Relaxation rate of a birth–death process with self-repressed production

A count n = 0, 1, 2, … rises by one at rate b(n) = 2n + 20/(n + 3) (division + self-repressed production) and falls by one at rate d(n) = 0.25n(n + 3) (recombination with an excess partner). Bound the generator's gap Δ, with no cut-off on n.

Bounds are rounded outwards (lower ones down, upper ones up), and the constant B in Hardy's inequality is rounded up. Percentages come from the printed bounds.

For any observable f, the differences f(n+1) − f(n) decay under a tridiagonal matrix whose row n is −d(n), a(n) = b(n) + d(n+1), −b(n+1). Constants drop out, so its lowest level is Δ. A positive trial vector with successive ratios v(n) gives Chen's Barta-type bound Δ ≥ inf κ(n), κ = a(n) − d(n)/v(n−1) − b(n+1)v(n).
With v = 1, κ = (n³ + 5n² − 2n + 16)/[2(n + 3)(n + 4)], and runs 2/3, 0.5, 2/3, 41/42, 19/14, 16/9, …. Its least value is at n = 1, so Δ ≥ 1/2.

From π(n+1)/π(n) = b(n)/d(n+1), the equilibrium π runs 0.0034, 0.0224, 0.0626, 0.1113, 0.1484, 0.1611, 0.1492, 0.1212, 0.0882, 0.0582, 0.0352, 0.0197, 0.0103, 0.0050, 0.0023, …, with median 5. Hardy's inequality gives Δ ≥ 1/(4B), where B is the largest product of a tail's probability and the resistance Σ1/(πb) between it and the median. From the unrounded π, the largest on each side are 0.08832 × 3.580 for n ≤ 2 and 0.3417 × 0.9679 for n ≥ 7. So Δ ≥ 1/(4 × 0.331) ≥ 0.755.

To force κ ≥ x, take p(n) = b(n+1)v(n) from the pivots p(n) = a(n) − x − b(n)d(n)/p(n−1):
n | b | d | a | p at x = 1.96, rounded down | at 1.97, up
0 | 20/3 | 0 | 23/3 | 5.706 | 5.697
1 | 7 | 1 | 9.5 | 6.313 | 6.302
2 | 8 | 2.5 | 12.5 | 7.371 | 7.357
3 | 28/3 | 4.5 | 49/3 | 8.675 | 8.655
4 | 76/7 | 7 | 146/7 | 10.13 | 10.11
5 | 12.5 | 10 | 26 | 11.7 | 11.67
6 | 128/9 | 13.5 | 571/18 | 13.35 | 13.3
7 | 16 | 17.5 | 38 | 15.06 | 14.98
8 | 196/11 | 22 | 493/11 | 16.82 | 16.68
9 | 59/3 | 27 | 313/6 | 18.63 | 18.37
10 | 280/13 | 32.5 | 1561/26 | 20.5 | 19.97
11 | 164/7 | 38.5 | 479/7 | 22.46 | 21.3
12 | 76/3 | 45 | 232/3 | 24.61 | 21.85
13 | 27.25 | 52 | 86.75 | 27.21 | 19.93
14 | 496/17 | 59.5 | 3287/34 | 30.91 | 7.602
15 | 280/9 | 67.5 | 964/9 | 37.21 | −171.1
16 | 628/19 | 76 | 2243/19 | – | –
As p(15) ≥ b(16), continue with v = 1. Then κ(16 + j) − 1.96 ≥ (25j³ + 1227j² + 19328j + 96760)/[50(j + 19)(j + 20)] ≥ 0, so Δ ≥ 1.96. The pivot −171.1 shows that a finite block has a level at or below 1.97, so Δ ≤ 1.97.

The same two tests, with x optimized:
pivots kept | tail v | Δ ≥ | Δ ≤ | width over the best upper bound | seconds
3 | 1 | 0.627 | 4.65 | 205% | 0.09
6 | 1 | 1.31 | 2.91 | 81% | 0.08
9 | 1 | 1.80 | 2.24 | 22% | 0.07
12 | 1 | 1.946 | 2.014 | 3.5% | 0.09
15 | 1 | 1.9626 | 1.9689 | 0.32% | 0.08
18 | 1 | 1.96371 | 1.96407 | 0.018% | 0.09
21 | 1 | 1.96376 | 1.96378 | 0.0010% | 0.08

So 1.96376 ≤ Δ ≤ 1.96378, a width of 0.0010% of the upper bound. Hardy reaches 38% of that bound, and v = 1 reaches 25%. The test function n has ⟨b⟩/Var n ≈ 13.9/6.30, about 1.12 times that bound (uncertified).